Barta's bound for the XXZ model on a 12-site fragment of the simple cubic lattice

For 12 spins 1/2, H = Σ (SᵢˣSⱼˣ + SᵢʸSⱼʸ + 0.5 SᵢᶻSⱼᶻ) over 16 bonds: 1–2, 1–7, 2–8, 3–4, 3–5, 4–6, 5–6, 5–7, 5–11, 6–8, 6–12, 7–8, 7–9, 8–10, 9–10, 11–12. Bound the lowest energy E with total Sᶻ = 0, and the step from E to the lowest energy with Sᶻ = 1.

Bounds are rounded outwards (lower ones down, upper ones up) unless marked “about”, and the stars' minima are rounded down. Errors and the step's range come from the printed bounds.

Rotating the sublattice {1,4,5,8,9,12} by π about z (Marshall) makes every exchange element −1/2, so E ≥ min Hψ/ψ for any ψ > 0 on the 924 configurations with 6 spins down. If a counts antiparallel bonds, ψ = 1 has Hψ/ψ = 2 − 0.75a. As a is at most 16 and averages 16×2×6×6/(12×11) = 96/11, −10 ≤ E ≤ −4.545.

Take ψ = tᵃ with t = 1.22. Exchanging an antiparallel bond's spins adds −½t^(the change in a) to the diagonal energy. The worst configuration at each a:
a | configurations | down spins of the worst | Hψ/ψ
16 | 2 | {2,3,6,7,10,11} | −2 − ½(4t⁻² + 8t⁻⁴ + 4t⁻⁶) ≥ −5.756
14 | 10 | {1,3,6,8,9,11} | −1.5 − ½(14t⁻²) ≥ −6.204
12 | 76 | {2,3,6,8,9,11} | −1 − ½(2t² + 2 + 8t⁻²) ≥ −6.176
10 | 302 | {2,4,5,7,9,11} | −0.5 − ½(4t² + 4 + 2t⁻²) ≥ −6.149
8 | 382 | {2,3,5,7,9,11} | −½(t⁶ + 4t² + 2 + t⁻²) ≥ −5.962
6 | 150 | {1,3,5,7,9,11} | 0.5 − ½(2t⁶ + 4t²) ≥ −5.775
2 | 2 | {1,2,7,8,9,10} | 1.5 − ½(2t⁶) ≥ −1.798
So E ≥ −6.204. Raising t worsens the row a = 10, and lowering it a = 14. Numerically, those values of a hold 36% and 15% of the true state's weight.

For comparison, a star of d bonds with Sᶻ = m has its lowest level at −Δ/4 − ½√((d+1)²/4 + (Δ² − 1)m²) if |m| ≤ (d − 1)/2, where Δ = 0.5 is the zz coupling. Its polarized states, at Δd/4, lie higher. H is the sum of the stars of 2 and 4 bonds around {1,4,5,8,9,12}, with the minima −0.125 − ½√(1.5² − 0.75×0.5²) and −0.125 − ½√(2.5² − 0.75×0.5²), so E ≥ −4×0.844 − 2×1.357 = −6.09.

The eigenvector certifies −5.53805 ≤ E ≤ −5.53804. Barta's and Rayleigh's bounds, each optimized, with parameters counted after symmetry and errors relative to that upper end:
  tᵃ (1 parameter): −6.167 (11%) and −5.257 (5.1%)
  a factor per bond (4 parameters): −5.911 (6.7%) and −5.414 (2.2%)
  + pairs at distance 2 (8 parameters): −5.696 (2.9%) and −5.501 (0.67%)
  + all pairs (10 parameters): −5.687 (2.7%) and −5.5326 (0.098%)
Rayleigh's best t is about 1.290, and at its unrounded value Barta's bound is about −7.4.

With 5 spins down, such functions give [−5.305, −5.1734]. So by them alone the step lies between −5.305 + 5.5326 = 0.2276 and −5.1734 + 5.687 = 0.5136. That sector's eigenvector certifies [−5.18056, −5.18055], and the two eigenvectors narrow the difference to [0.35748, 0.3575].